Energy bounds for the spin-1 Heisenberg chain with silver-mean bonds

An infinite chain has spins Sₙ of length 1 (ħ = 1). A bond of type A adds Sₙ·Sₙ₊₁ to H, and one of type B adds 0.75 Sₙ·Sₙ₊₁. Each site adds (Sᶻₙ)². The letters are those of the infinite word that A → AAB, B → A generates. Bound the ground-state energy per site, e.

Bounds are rounded outwards (lower ones down, upper ones up). Gaps come from the printed bounds.

The word begins AABAABAAABAABAAABAABAABA. The letter counts transform by [[2, 1], [1, 0]], with leading eigenvalue 1 + √2, so A and B have frequencies √2/2 and (2 − √2)/2. Counting longer words in the substituted ones gives theirs likewise. Share each term equally among the windows of three spins that hold it. H is the sum of the windows' operators, so e is at least the mean of their lowest levels.

bonds | frequency | operator | lowest level
AA | −1 + √2 | 0.5 S₁·S₂ + 0.5 S₂·S₃ + (1/3) (Sᶻ₁)² + (1/3) (Sᶻ₂)² + (1/3) (Sᶻ₃)² | −1.0631
AB | (2 − √2)/2 | 0.5 S₁·S₂ + 0.375 S₂·S₃ + (1/3) (Sᶻ₁)² + (1/3) (Sᶻ₂)² + (1/3) (Sᶻ₃)² | −0.8935
BA | (2 − √2)/2 | 0.375 S₁·S₂ + 0.5 S₂·S₃ + (1/3) (Sᶻ₁)² + (1/3) (Sᶻ₂)² + (1/3) (Sᶻ₃)² | −0.8935

So e ≥ −0.9638.

On four spins equal shares give −0.9103. Shares may depend on the word, if they still add up along the chain. These optimized and rounded ones do better:

bonds | frequency | operator | lowest level
AAA | (−4 + 3√2)/2 | 0.3 S₁·S₂ + 0.4 S₂·S₃ + 0.3 S₃·S₄ + 0.1 (Sᶻ₁)² + 0.4 (Sᶻ₂)² + 0.4 (Sᶻ₃)² + 0.1 (Sᶻ₄)² | −0.9669
AAB | (2 − √2)/2 | 0.3 S₁·S₂ + 0.45 S₂·S₃ + 0.15 S₃·S₄ + 0.1 (Sᶻ₁)² + 0.5 (Sᶻ₂)² + 0.4 (Sᶻ₃)² − 0.05 (Sᶻ₄)² | −0.8326
ABA | (2 − √2)/2 | 0.25 S₁·S₂ + 0.45 S₂·S₃ + 0.25 S₃·S₄ + 0.55 (Sᶻ₂)² + 0.55 (Sᶻ₃)² | −0.8403
BAA | (2 − √2)/2 | 0.15 S₁·S₂ + 0.45 S₂·S₃ + 0.3 S₃·S₄ − 0.05 (Sᶻ₁)² + 0.4 (Sᶻ₂)² + 0.5 (Sᶻ₃)² + 0.1 (Sᶻ₄)² | −0.8326

So e ≥ −0.8512.

From above, cut the chain into blocks in symmetrized ground states, so that cut bonds average to zero. For example, open blocks have ground energies −1.000 for A, −0.606 for B, −2.641 for AAA, −2.299 for AAB and −2.377 for ABA. Optimized cuts give e ≤ −0.449 for blocks of up to 2 spins, −0.625 for 4, −0.659 for 6, −0.693 for 8 and −0.708 for 10. With up to six, the main blocks are AAABA (30% of the spins), AABAA (30%) and BAAA (15%). After 8 substitutions A and B become blocks of 1393 and 577 spins that tile the chain with the frequencies of A and B. On them, matrix-product states of bond dimension 16 have energies of at most −1065.42 and −441.15, so the mean energy over the mean length gives e ≤ −0.764.

In the optimized lower bounds below, each window may pass to the next any operator on their common spins, which can beat the shares printed above. A gap is the distance to −0.764, as a fraction of that bound's depth below the infinite-temperature energy of 2/3.

spins | words | equal shares | gap | optimized | gap | time
3 | 3 | −0.9638 | 14% | −0.901 | 9.6% | 0.3 s
4 | 4 | −0.9103 | 10% | −0.850 | 6.0% | 0.6 s
5 | 5 | −0.872 | 7.5% | −0.814 | 3.5% | 5 s

Hence −0.814 ≤ e ≤ −0.764. The lower bound comes from the optimized windows of five spins in this table, by a separate certificate that is not printed.